Stretching zero-point energy of SrOH

Consider the 2 bonds of SrOH, leaving out all other motion: 1 is O–Sr (2.109 Å, a = 1.41 Å⁻¹); 2 is O–H (0.955 Å, a = 2.31 Å⁻¹). With Δrᵢ a bond's extension and aᵢ its Morse parameter, let xᵢ = aᵢΔrᵢ ∈ ℝ, pᵢ = −i∂/∂xᵢ and yᵢ = 1 − exp(−xᵢ). Wilson's kinetic matrix and B3LYP/def2-TZVPP force constants, rounded and without couplings under 0.4%, give symmetric matrices g and f. In cm⁻¹, H = p·gp + y·fy, with

p·gp = 2.48p₁² + 94.9p₂² − 6.9p₁p₂,
y·fy = 30000y₁² + 41100y₂² + 1200y₁y₂.

Bound its lowest eigenvalue E. All claims are about this model, not about experiment.

Bounds, including any figure marked "at least" or "at most", are rounded outwards (lower ones down, upper ones up); within lower bounds, ε and d·η/2 are rounded up, and the bonds' energies down, while the full N is shrunk slightly. The percentages below come from the printed numbers.

Uncoupled, each bond would be a Morse oscillator with energy √(gᵢᵢfᵢᵢ) − gᵢᵢ/4, in all 272.144 + 1951.216 = 2223.360. Since |2gᵢⱼpᵢpⱼ| ≤ ε(gᵢᵢpᵢ² + gⱼⱼpⱼ²) for ε = |gᵢⱼ|/√(gᵢᵢgⱼⱼ), and likewise for f, paying for the cross terms leaves the shares (0.775, 0.775) of the gᵢᵢ and (0.982, 0.982) of the fᵢᵢ. So E ≥ 237.47 + 1704.51 = 1941.98, and with one quantum in bond 1 the next level is at least 2414.04.

Completing a square with any vector field F(x) gives p·gp ≥ div F − F·g⁻¹F. Take F = N(y − η) for a matrix N with diagonal d, so that div F = Σdᵢ(1 − yᵢ), and put η = f⁻¹d/2. What remains is a quadratic form, and

E ≥ tr N − d·η/2 whenever f − Nᵀg⁻¹N ⪰ 0.

For N = diag(195.5, 1880) that matrix has the pivots 13800, 2.22, and E ≥ 2075.5 − 21.74. The choice N = √(gf) makes the matrix vanish. Its trace is half the sum of the harmonic frequencies 531.5, 3949.7, which before their rounding is at least 2240.598. It has d = (266.51, 1974.09) and η = (0.00396, 0.0240), whose unrounded values give d·η/2 ≤ 24.176. A rounded version that passes the test exactly is N = [266.51, −62.62; −20.78, 1974.08], which gives 2216.414.

From above, take the product of exp(−bᵢ(1 − mᵢ)xᵢ + bᵢyᵢ), with b = (110, 20.81) and means ⟨y⟩ = m = (0.00407, 0.024). Its energy is 1099.58 (kinetic) + 1099.61 (variances) + 24.29 (m·fm). Ritz's method multiplies it by polynomials in y. Each distance below is to the best opposite bound, 2216.4349 or 2216.4376, relative to the anharmonic correction 24.176.

method | bound | distance | time
N diagonal | ≥ 2053.76 | 673% | 30 ms
N full (4 entries) | ≥ 2216.422 | 0.065% | 3 ms
degree 0 (1 function) | ≤ 2223.5 | 29% | 10 ms
degree 2 (6 functions) | ≤ 2216.61 | 0.72% | 10 ms
degree 4 (15 functions) | ≤ 2216.4399 | 0.021% | 10 ms
degree 6 (28 functions) | ≤ 2216.4376 | 0.011% | 20 ms

Temple's inequality, with the variance 0.5241 at degree 6 and the next level's bound 2414.04, gives E ≥ 2216.4349. That beats the full N. So 2216.4349 ≤ E ≤ 2216.4376 for SrOH, and the uncoupled value is too high by at least 6.9.

Relative to the diagonal, bonds 1 and 2 are coupled by −0.225 in g and 0.017 in f, and their y's have correlation −0.080 in the Ritz state. Ignoring it costs at most 170 from below (N diagonal) and at most 7.1 from above (a product).

For other masses, recalculate the full N, and the Ritz value at degree 6 with b and m adapted to the new g. A deuteron on bond 2 makes g₂₂ = 50.31 and 1685.201 ≤ E ≤ 1685.227.

Gaps and ratios use the printed bounds unless stated. Intermediate decimals and uncertified values are each rounded from full precision. The final lower bound is from Temple's inequality. The rounded N that is printed proves less.